A particle in a polyiamond of 22 triangles

·· ▼A ▲B ·· ·· ··
·· ▲C ▼D ▲E ▼F ▲G
▲H ▼I ▲J ▼K ▲L ··
·· ▲M ▼N ▲O ▼P ▲Q
▲R ▼S ▲T ▼U ▲V ··

These equilateral triangles of side 1 are joined along their common edges. Bound the lowest eigenvalue λ₁ of the continuum −∇² with hard walls. How much must be known about the higher levels?

Bounds are rounded outwards (lower ones down, upper ones up), and the tabulated levels μ are rounded down and Ritz values up. Gaps come from the printed bounds.

The area is 11√3/2, so Faber–Krahn gives λ₁ ≥ 1.907. Along the three lattice directions, chord lengths ℓ are at most (4, 4, 3) in E, J, K and N; (4, 3, 3) in C, D, I, L, O, P and U; (4, 3, 2) in M and S. Each chord costs at least π²/ℓ², |∇ψ|² is 2/3 of the three squared derivatives' sum, and no triangle, listed or not, has a smaller Σ1/ℓ² than the first, so λ₁ ≥ (2π²/3)(1/16 + 1/16 + 1/9) ≥ 1.553.

Crouzeix–Raviart functions are linear on each triangle and match only at edge midpoints. Their lowest level μ obeys μu = 16u − 4s, where s sums u over the other edges of an edge's two triangles. By Collatz–Wielandt, the largest s/u for any positive u on the 24 inner edges bounds μ from below:

edge | u | s | s/u ≤
AB | 10 | 32 | 3.200
BD | 32 | 10 + 40 + 57 = 107 | 3.344
CD | 40 | 32 + 47 + 57 = 136 | 3.400
CI | 47 | 40 + 38 + 81 = 159 | 3.383
DE | 57 | 32 + 40 + 44 + 77 = 193 | 3.386
EF | 44 | 57 + 77 + 13 = 147 | 3.341
EK | 77 | 57 + 44 + 94 + 66 = 261 | 3.390
FG | 13 | 44 | 3.385
HI | 38 | 47 + 81 = 128 | 3.369
IJ | 81 | 47 + 38 + 94 + 95 = 274 | 3.383
JK | 94 | 77 + 81 + 95 + 66 = 319 | 3.394
JN | 95 | 81 + 94 + 62 + 86 = 323 | 3.400
KL | 66 | 77 + 94 + 51 = 222 | 3.364
LP | 51 | 66 + 70 + 36 = 172 | 3.373
MN | 62 | 95 + 30 + 86 = 211 | 3.404
MS | 30 | 62 + 16 + 24 = 102 | 3.400
NO | 86 | 95 + 62 + 70 + 65 = 292 | 3.396
OP | 70 | 51 + 86 + 65 + 36 = 238 | 3.400
OU | 65 | 86 + 70 + 35 + 30 = 221 | 3.400
PQ | 36 | 51 + 70 = 121 | 3.362
RS | 16 | 30 + 24 = 54 | 3.375
ST | 24 | 30 + 16 + 35 = 81 | 3.375
TU | 35 | 65 + 24 + 30 = 119 | 3.400
UV | 30 | 65 + 35 = 100 | 3.334

So μ ≥ 16 − 4×211/62 = 74/31, from MN. Liu's bound 1/λ₁ ≤ 1/μ + (0.1893h)² allows for what such functions miss on triangles of side h. With h = 1 it gives λ₁ ≥ 2.198. From above, take a continuous piecewise linear ψ with these values on the lattice with h = 1/2, where dots lie on the wall:

     ·   ·   ·
       ·   1   ·
         ·   4   ·   ·   ·
       ·   8   9   5   1   ·
     ·   9  15  13   ·   ·   ·
   ·   5  14  20  13   ·
 ·   ·   ·  18  20  11   ·
       ·  12  19  14   5   ·
     ·   7  14  12   ·   ·   ·
   ·   3   7   8   4   ·
 ·   ·   ·   ·   ·   ·   ·

With Σψ² = 3551 and Σψψ′ = 8452 over neighbouring pairs, λ₁ ≤ 32(10653 − 8452)/(10653 + 8452) ≤ 3.687. On finer meshes, the same two methods give:

h | edges | μ | lower | upper | gap/upper | time
1/2 | 114 | 2.8819 | 2.809 | 3.680 | 24% | 10 ms
1/4 | 492 | 3.064 | 3.043 | 3.361 | 9.5% | 20 ms
1/8 | 2040 | 3.140 | 3.134 | 3.258 | 3.8% | 50 ms
1/16 | 8304 | 3.1718 | 3.170 | 3.220 | 1.6% | 0.4 s (also bounding λ₂ to λ₅)

The finest mesh also proves λ₂ ≥ ρ = 5.31. For a normalized trial state u of energy Λ < ρ and a field σ with div σ = −Λu, let η² = ∫|σ − ∇u|². Lehmann–Goerisch gives 1/λ₁ ≤ 1/Λ + ρη²/(Λ²(ρ − Λ)).

degree | triangles | η² | lower | upper Λ | gap/upper | time
2 | 88 | 0.092 | 3.03 | 3.26 | 7.1% | 10 ms
4 | 88 | 0.024 | 3.150 | 3.210 | 1.9% | 20 ms
2 | 188, graded | 0.013 | 3.173 | 3.2064 | 1.0% | 20 ms
4 | 288, graded | 0.000112 | 3.19477 | 3.19506 | 0.0091% | 50 ms

Keep degree 4 without grading, whose lowest Ritz values are 3.210, 5.350, 8.377 and 10.31. With n states, ρ must bound level n + 1 and exceed the n-th of these.

n | source of ρ | ρ | λ₁ ≥ | gap/3.210
1 | two equal discs (Krahn–Szegő) | 3.81 | 3.06 | 4.7%
1 | h = 1/2 | 4.72 | 3.136 | 2.3%
1 | h = 1/4 | 5.13 | 3.146 | 2.0%
1 | h = 1/16 | 5.31 | 3.150 | 1.9%
2 | h = 1/16 | 8.35 | 3.171 | 1.2%
4 | h = 1/16 | 11.8 | 3.177 | 1.0%